Which excitation classes a density-matrix bound needs: FPN⁻, (6e, 6o)

The model geometry is Cs, with these bond lengths in Å: P–N 1.51; P–F 1.76. Angle: F–P–N 115°. H is the Coulomb Hamiltonian of 6 electrons in the 6 natural orbitals of a ¹A′ CASSCF/cc-pVDZ solution, with 13 inner orbitals (11 a′, 2 a″) kept full. This finite model is defined by its integrals in double precision, and its lower bounds say nothing about the continuum.

Orbitals (Cs labels; main atomic weights):
1 (a′): σ(P–N); N 2p 59%, P 3p 33%
2 (a′): in-plane π(P–N); N 2p 75%, P 3p 16%
3 (a″): π(P–N); N 2p 50%, P 3p 47%
4 (a″): π*(P–N); N 2p 49%, P 3p 48%
5 (a′): in-plane π*(P–N); P 3p 47%, N 2p 24%, non-valence 18%
6 (a′): σ*(P–N); P 3p 42%, N 2p 22%

The determinant Φ with occupations |222000⟩ lies at −494.6064 hartree. E is H's lowest singlet eigenvalue, in millihartree (mEh) from there, and −E will be called the correlation energy. If operators are sorted by whether each index is filled or empty in Φ, which classes tighten the lower bound?

Energy bounds are rounded outwards (lower ones down, upper ones up). The gaps and percentages that follow come from the printed numbers.

⟨H⟩ is linear in the one- and two-electron density matrices (the moments), so its minimum under conditions that every state obeys is a lower bound, here certified in interval arithmetic. The minimizing moments are called the optimum. With annihilators a, occupations n = a†a and their total N, ⟨B†B⟩ ≥ 0 for any linear combination B of monomials aa (D), a†a† (Q) or a†a (G). For aaa (T1) or a†aa (T2), the three-electron terms cancel in ⟨B†B + BB†⟩ ≥ 0. The moments are spin-invariant, and obey the sum rules ⟨X(N − 6)⟩ = ⟨XS_z⟩ = 0 for X = 1 or a†a.

Full CI (95 ¹A′ functions) gives a state Ψ with the leading weights |222000⟩ 0.930, |220200⟩ 0.021, |211110⟩ 0.016, |202020⟩ 0.0087, |121101⟩ 0.0086, |112011⟩ 0.0072 and occupations 1.973, 1.954, 1.928, 0.074, 0.045, 0.027. Ψ proves E ≤ −110.677 and is numerically exact, so a lower bound's gap to that is its own slack. DQG gives E ≥ −114.82 in 0.09 s, a gap of 4.143 mEh, or 3.7% of the correlation energy.

Write o for an annihilator on the filled orbitals 1, 2 and 3, and v for one on the empty 4, 5 and 6. The column Φ has ⟨B†B⟩, or ⟨B†B + BB†⟩, in Φ for a monomial B on distinct spin orbitals. Moments are uncertified. Barring one class of monomials from the B of DQG gives:
class | monomials | Φ | E ≥ without it | factor on the gap
oo (D) | C(6,2) = 15 | 1 | −118.61 | ×1.91
ov (D) | 6×6 = 36 | 0 | −115.29 | ×1.11
vv (D) | C(6,2) = 15 | 0 | −118.61 | ×1.91
o†o† (Q) | C(6,2) = 15 | 0 | −118.05 | ×1.78
o†v† (Q) | 6×6 = 36 | 0 | −115.06 | ×1.06
v†v† (Q) | C(6,2) = 15 | 1 | −118.05 | ×1.78
o†o (G) | 6×6 = 36 | 0 | −124.08 | ×3.24
o†v (G) | 6×6 = 36 | 0 | −670 | ×135
v†o (G) | 6×6 = 36 | 1 | −668 | ×135
v†v (G) | 6×6 = 36 | 0 | −120.88 | ×2.46

Without vv, the optimum violates D, for example on orbitals 3 [π(P–N)], 4 [π*(P–N)] and 6 [σ*(P–N)]. Take B₁ = a₃↓a₃↑, B₂ = a₄↓a₄↑ and B₃ = a₆↓a₆↑.
rounded mean of | Ψ | optimum
B₁†B₁ = n₃↑n₃↓ | 0.951 | 0.952
B₂†B₂ = n₄↑n₄↓ | 0.024 | 0.025
B₃†B₃ = n₆↑n₆↓ | 0.005 | 0.006
B₁†B₂ = a†₃↑a†₃↓a₄↓a₄↑ | −0.147 | −0.163
B₁†B₃ = a†₃↑a†₃↓a₆↓a₆↑ | −0.014 | −0.050
B₂†B₃ = a†₄↑a†₄↓a₆↓a₆↑ | 0.003 | −0.003
For B = B₁ + 4B₂ + 3B₃, the last column gives ⟨B†B⟩ = 0.952 + 16×0.025 + 9×0.006 − 8×0.163 − 6×0.050 − 24×0.003 = −0.270, against 0.192 in Ψ.

Without o†o†, the optimum violates Q, for example on orbitals 2 [in-plane π(P–N)] and 5 [in-plane π*(P–N)]. Take B₁ = a†₅↑a†₅↓ and B₂ = a†₂↑a†₂↓.
rounded mean of | Ψ | optimum
B₁†B₁ = (1−n₅↑)(1−n₅↓) = 1 − n₅↑ − n₅↓ + n₅↑n₅↓ | 0.966 | 0.966
B₂†B₂ = (1−n₂↑)(1−n₂↓) = 1 − n₂↑ − n₂↓ + n₂↑n₂↓ | 0.011 | 0.008
B₁†B₂ = a₅↓a₅↑a†₂↑a†₂↓ = a†₂↑a†₂↓a₅↓a₅↑ | −0.097 | −0.109
In the last column the cross term's size exceeds the Cauchy–Schwarz limit √(0.966×0.008) = 0.088. For B = B₁ + 7B₂, ⟨B†B⟩ = 0.966 + 49×0.008 − 14×0.109 = −0.168, against 0.147 in Ψ.

Without o†v, the optimum violates G, for example on orbitals 1 [σ(P–N)], 2 [in-plane π(P–N)], 3 [π(P–N)], 4 [π*(P–N)], 5 [in-plane π*(P–N)] and 6 [σ*(P–N)]. Take B₁ = a†₅↑a₂↑, B₂ = a†₄↓a₃↓ and B₃ = a†₁↑a₆↑.
rounded mean of | Ψ | optimum
B₁†B₁ = n₂↑(1−n₅↑) = n₂↑ − n₂↑n₅↑ | 0.975 | 0.864
B₂†B₂ = n₃↓(1−n₄↓) = n₃↓ − n₃↓n₄↓ | 0.962 | 0.863
B₃†B₃ = (1−n₁↑)n₆↑ = n₆↑ − n₁↑n₆↑ | 0.012 | 0.135
B₁†B₂ = a†₂↑a₅↑a†₄↓a₃↓ = −a†₂↑a†₄↓a₅↑a₃↓ | −0.014 | 0.002
B₁†B₃ = a†₂↑a₅↑a†₁↑a₆↑ = −a†₁↑a†₂↑a₆↑a₅↑ | 0.033 | 0.341
B₂†B₃ = a†₃↓a₄↓a†₁↑a₆↑ = −a†₁↑a†₃↓a₆↑a₄↓ | −0.055 | −0.341
For B = B₁ − B₂ − 2B₃, the last column gives ⟨B†B⟩ = 0.864 + 0.863 + 4×0.135 − 2×0.002 − 4×0.341 − 4×0.341 = −0.465, against 1.661 in Ψ.

Now add one three-index class to DQG. An eigenvalue is the least value of a condition's mean square over B with coefficients of norm 1, here at the DQG optimum (– if above −10⁻⁵).
class | monomials | Φ | eigenvalue | E ≥ | gap closed
ooo (T1) | C(6,3) = 20 | 1 | – | −114.82 | 0%
oov (T1) | C(6,2)×6 = 90 | 0 | −0.0034 | −114.10 | 17%
ovv (T1) | 6×C(6,2) = 90 | 0 | −0.0035 | −114.27 | 13%
vvv (T1) | C(6,3) = 20 | 1 | – | −114.82 | 0%
o†oo (T2) | 6×C(6,2) = 90 | 0 | – | −114.82 | 0%
o†ov (T2) | 6×6×6 = 216 | 0 | −0.0036 | −114.01 | 20%
o†vv (T2) | 6×C(6,2) = 90 | 1 | – | −114.82 | 0%
v†oo (T2) | 6×C(6,2) = 90 | 1 | – | −114.82 | 0%
v†ov (T2) | 6×6×6 = 216 | 0 | −0.0031 | −113.82 | 24%
v†vv (T2) | 6×C(6,2) = 90 | 0 | – | −114.82 | 0%

Within v†ov, the DQG optimum violates T2, for example on orbitals 1 [σ(P–N)], 5 [in-plane π*(P–N)] and 6 [σ*(P–N)]. For B = a†₅↓a₆↑a₁↑ (braces are anticommutators), {B†, B} = n₁↑(1−n₅↓)n₆↑ + (1−n₁↑)n₅↓(1−n₆↑) = n₅↓ − n₁↑n₅↓ + n₁↑n₆↑ − n₅↓n₆↑ has the mean 0.0009 in Ψ, but −0.0006 in that optimum. Alone, this inequality gains next to nothing.

Two classes in the same B also bring their cross terms. The best six of the 21 pairs within T1 or T2:
pair | their separate shares | E ≥ | gap closed
o†ov with v†vv | 20% and 0% | −113.42 | 34%
o†oo with v†ov | 0% and 24% | −113.43 | 34%
o†vv with v†ov | 0% and 24% | −113.53 | 31%
o†ov with v†ov | 20% and 24% | −113.56 | 30%
o†ov with v†oo | 20% and 0% | −113.72 | 27%
v†ov with v†vv | 24% and 0% | −113.76 | 26%

Across o†ov and v†vv, the DQG optimum violates T2, for example on orbitals 2 [in-plane π(P–N)], 3 [π(P–N)], 4 [π*(P–N)] and 5 [in-plane π*(P–N)]. Take B₁ = a†₅↓a₄↓a₄↑ and B₂ = a†₂↓a₄↓a₃↑.
rounded mean of | Ψ | DQG
{B₁†, B₁} = n₄↑n₄↓(1−n₅↓) + (1−n₄↑)(1−n₄↓)n₅↓ = n₅↓ + n₄↑n₄↓ − n₄↑n₅↓ − n₄↓n₅↓ | 0.0357 | 0.0411
{B₂†, B₂} = (1−n₂↓)n₃↑n₄↓ + n₂↓(1−n₃↑)(1−n₄↓) | 0.0094 | 0.0050
{B₁†, B₂} = [n₄↓ + (1−n₄↓)]a†₂↓a†₄↑a₅↓a₃↑ = a†₂↓a†₄↑a₅↓a₃↑ | 0.0144 | 0.0154
In the last column the cross term's size exceeds the Cauchy–Schwarz limit √(0.0411×0.0050) = 0.0143. For B = B₁ − 3B₂, ⟨B†B + BB†⟩ = 0.0411 + 9×0.0050 − 6×0.0154 = −0.0063, against 0.0339 in Ψ. Alone, this 2×2 block gains next to nothing.

Across o†oo and v†ov, the DQG optimum violates T2, for example on orbitals 1 [σ(P–N)], 2 [in-plane π(P–N)], 5 [in-plane π*(P–N)] and 6 [σ*(P–N)]. Take B₁ = a†₂↓a₁↓a₁↑ and B₂ = a†₅↑a₆↑a₁↑.
rounded mean of | Ψ | DQG
{B₁†, B₁} = n₁↑n₁↓(1−n₂↓) + (1−n₁↑)(1−n₁↓)n₂↓ = n₂↓ + n₁↑n₁↓ − n₁↑n₂↓ − n₁↓n₂↓ | 0.0228 | 0.0255
{B₂†, B₂} = n₁↑(1−n₅↑)n₆↑ + (1−n₁↑)n₅↑(1−n₆↑) | 0.0016 | 0.0000
{B₁†, B₂} = [n₁↑ + (1−n₁↑)]a†₁↓a†₅↑a₆↑a₂↓ = a†₁↓a†₅↑a₆↑a₂↓ | 0.0035 | 0.0041
In the last column B₂ has a mean square of about zero, which by Cauchy–Schwarz leaves no room for such a cross term. For B = B₁ − 4B₂, ⟨B†B + BB†⟩ = 0.0255 + 16×0.0000 − 8×0.0041 = −0.0073, against 0.0204 in Ψ. Alone, this 2×2 block gives E ≥ −114.79, closing 0.7% of the gap.

From the best pair, classes are added according to the eigenvalue that they expose at the last optimum.
added | eigenvalue | spin-adapted operators | E ≥ | gap over −E | DQG gap closed | seconds
o†ov, v†vv | −0.0052 | 117 | −113.42 | 2.5% | 34% | 0.1
v†oo | −0.0011 | 153 | −112.378 | 1.5% | 59% | 0.2
v†ov | −0.0018 | 234 | −111.569 | 0.81% | 78% | 0.3
o†oo | −0.00034 | 270 | −111.430 | 0.68% | 82% | 0.4
o†vv | −0.00014 | 306 | −111.270 | 0.54% | 86% | 0.5
ooo, oov, ovv, vvv | not calculated | 396 | −111.266 | 0.53% | 86% | 0.5

With 30% of the operators, o†ov and v†vv bring 39% of what all of T1 and T2 bring.